Building the Kantorovich potential of five electrons on 13 sites of a face-centred cubic lattice

A finite lattice model has five electrons, at most one per site. With coordinates in units of 1/√2, the sites are A (1,2,0), B (1,1,1), C (0,2,1), D (2,2,1), E (1,3,1), F (1,0,2), G (2,1,2), H (1,2,2), J (3,2,2), K (2,3,2), L (1,4,2), M (2,5,2), P (2,2,3). The Coulomb pair energy 36/r is rounded to w = 36, 25, 21, 18, 16, 14, 13, 12, 10 at squared distances r² = 1, 2, 3, 4, 5, 7, 8, 9, 13. The mean occupations are ρ = A 0.2, B 0.2, C 0.2, D 0.4, E 0.2, F 0.2, G 0.6, H 0.6, J 0.6, K 0.6, L 0.2, M 0.2, P 0.8. A plan is a mixture of configurations (lists of occupied sites) with these means, and V is the least mean repulsion of any plan. No quantum state with these occupations has less.

The pair energies are
   B  C  D  E  F  G  H  J  K  L  M  P
A 36 36 36 36 18 21 25 18 21 18 14 16
B    36 36 25 36 36 36 21 21 16 12 21
C       25 36 21 21 36 16 21 21 14 18
D          36 21 36 36 36 36 21 16 25
E             16 21 36 21 36 36 21 21
F                36 25 18 16 13 10 21
G                   36 36 25 16 13 36
H                      25 36 25 16 36
J                         36 18 16 36
K                            36 25 36
L                               36 21
M                                  16

Given any potential u on the sites, call a configuration's repulsion minus its sum of u its net energy. If c is the lowest of the 1287 net energies, averaging gives V ≥ c + Σ u_i ρ_i. Start from u = 0. The lowest configuration is AFJLM, so V ≥ c = 18 + 18 + 18 + 14 + 18 + 13 + 10 + 18 + 16 + 36 = 179.

If every lowest configuration has at most k electrons in a set S, but ρ(S) > k, raising u on S by δ gains δ(ρ(S) − k), until a fuller configuration ties. Each step scans many sets for an S with a large gain. It lists the configurations that are lowest, then one that ties with them soonest and its present net energy.
1. S = BDGHJKLP has ρ = 4 but gets 2 from AFJLM. BFJLM has 3 there, at 196, so δ = 17. Now u = (0, 17, 0, 17, 0, 0, 17, 17, 17, 17, 17, 0, 17), c = 145, V ≥ 213.
2. S = DGHJKP has ρ = 3.6 but gets at most 2 from AFJLM, BFJLM, BJLMP. DFJLP has 3 there, at 230 − 17 − 17 − 17 − 17 = 162, so δ = 17. Now u = (0, 17, 0, 34, 0, 0, 34, 34, 34, 34, 17, 0, 34), c = 111, V ≥ 240.2.
3. S = ABCDEFGHJKP has ρ = 4.6 but gets at most 4 from BJLMP, DFJLP. AFJKP has 5 there, at 236 − 34 − 34 − 34 = 134, so δ = 23. Now u = (23, 40, 23, 57, 23, 23, 57, 57, 57, 57, 17, 0, 57), c = 19, V ≥ 254.
4. S = EGHKP has ρ = 2.8 but gets at most 2 from AFJKP, DFJLP. AGHJK has 3 there, at 279 − 23 − 57 − 57 − 57 − 57 = 28, so δ = 9. Now u = (23, 40, 23, 57, 32, 23, 66, 66, 57, 66, 17, 0, 66), c = 1, V ≥ 261.2.
5. S = DEGHJLMP has ρ = 3.6 but gets at most 3 from AFJKP, AGHJK, AGHKP, CDGKP. AHJMP has 4 there, at 218 − 23 − 66 − 57 − 66 = 6, so δ = 5. Now u = (23, 40, 23, 62, 37, 23, 71, 71, 62, 66, 22, 5, 71), c = −14, V ≥ 264.2.
6. S = BDEFHKL has ρ = 2.4 but gets at most 2 from AGHJK, AGHKP, AHJMP, BHJMP, CDGKP, DGHMP, GHJMP. BHJLP has 3 there, at 255 − 40 − 71 − 62 − 22 − 71 = −11, so δ = 3. Now u = (23, 43, 23, 65, 40, 26, 71, 74, 62, 69, 25, 5, 71), c = −20, V ≥ 265.4.
7. S = E has ρ = 0.2 but gets none from AGHJK, AGHKP, BHJLP, BHJMP, CDGKP, DGHMP, FHJLP. EFHJP has 1 there, at 255 − 40 − 26 − 74 − 62 − 71 = −18, so δ = 2. Now u = (23, 43, 23, 65, 42, 26, 71, 74, 62, 69, 25, 5, 71), c = −20, V ≥ 265.8.
8. S = EKLM has ρ = 1.2 but gets 1 from AGHJK, AGHKP, BHJLP, BHJMP, CDGKP, DGHMP, EFHJP, FHJLP. BEGKP has 2 there, at 278 − 43 − 42 − 71 − 69 − 71 = −18, so δ = 2. Now u = (23, 43, 23, 65, 44, 26, 71, 74, 62, 71, 27, 7, 71), c = −22, V ≥ 266.2.
9. S = DEJKLM has ρ = 2.2 but gets at most 2 from AGHJK, AGHKP, BEGKP, BGKMP, BHJLP, BHJMP, CDGKP, DGHMP, EFHJP, FHJLP. DFJLP has 3 there, at 230 − 65 − 26 − 62 − 27 − 71 = −21, so δ = 1. Now u = (23, 43, 23, 66, 45, 26, 71, 74, 63, 72, 28, 8, 71), c = −24, V ≥ 266.4.

The lowest configurations can now be mixed into ρ, and such a plan attains the bound:
probability | configuration | repulsion | sum of u
0.2 | AGHJK | 21 + 25 + 18 + 21 + 36 + 36 + 25 + 25 + 36 + 36 = 279 | 303
0.2 | BHJLP | 36 + 21 + 16 + 21 + 25 + 25 + 36 + 18 + 36 + 21 = 255 | 279
0.2 | CDGKP | 25 + 21 + 21 + 18 + 36 + 36 + 25 + 25 + 36 + 36 = 279 | 303
0.2 | DGKMP | 36 + 36 + 16 + 25 + 25 + 13 + 36 + 25 + 36 + 16 = 264 | 288
0.2 | EFHJP | 16 + 36 + 21 + 21 + 25 + 18 + 21 + 25 + 36 + 36 = 255 | 279
Hence V = 0.2·279 + 0.2·255 + 0.2·279 + 0.2·264 + 0.2·255 = 266.4, which is 52.16 below the mean field, Σ_{i<j} w_ij ρ_i ρ_j = 318.56. Relative to that 52.16, the gap was 168% initially, 50% after step 2, 4.2% after step 5, 1.2% after step 7 and 0.38% after step 8.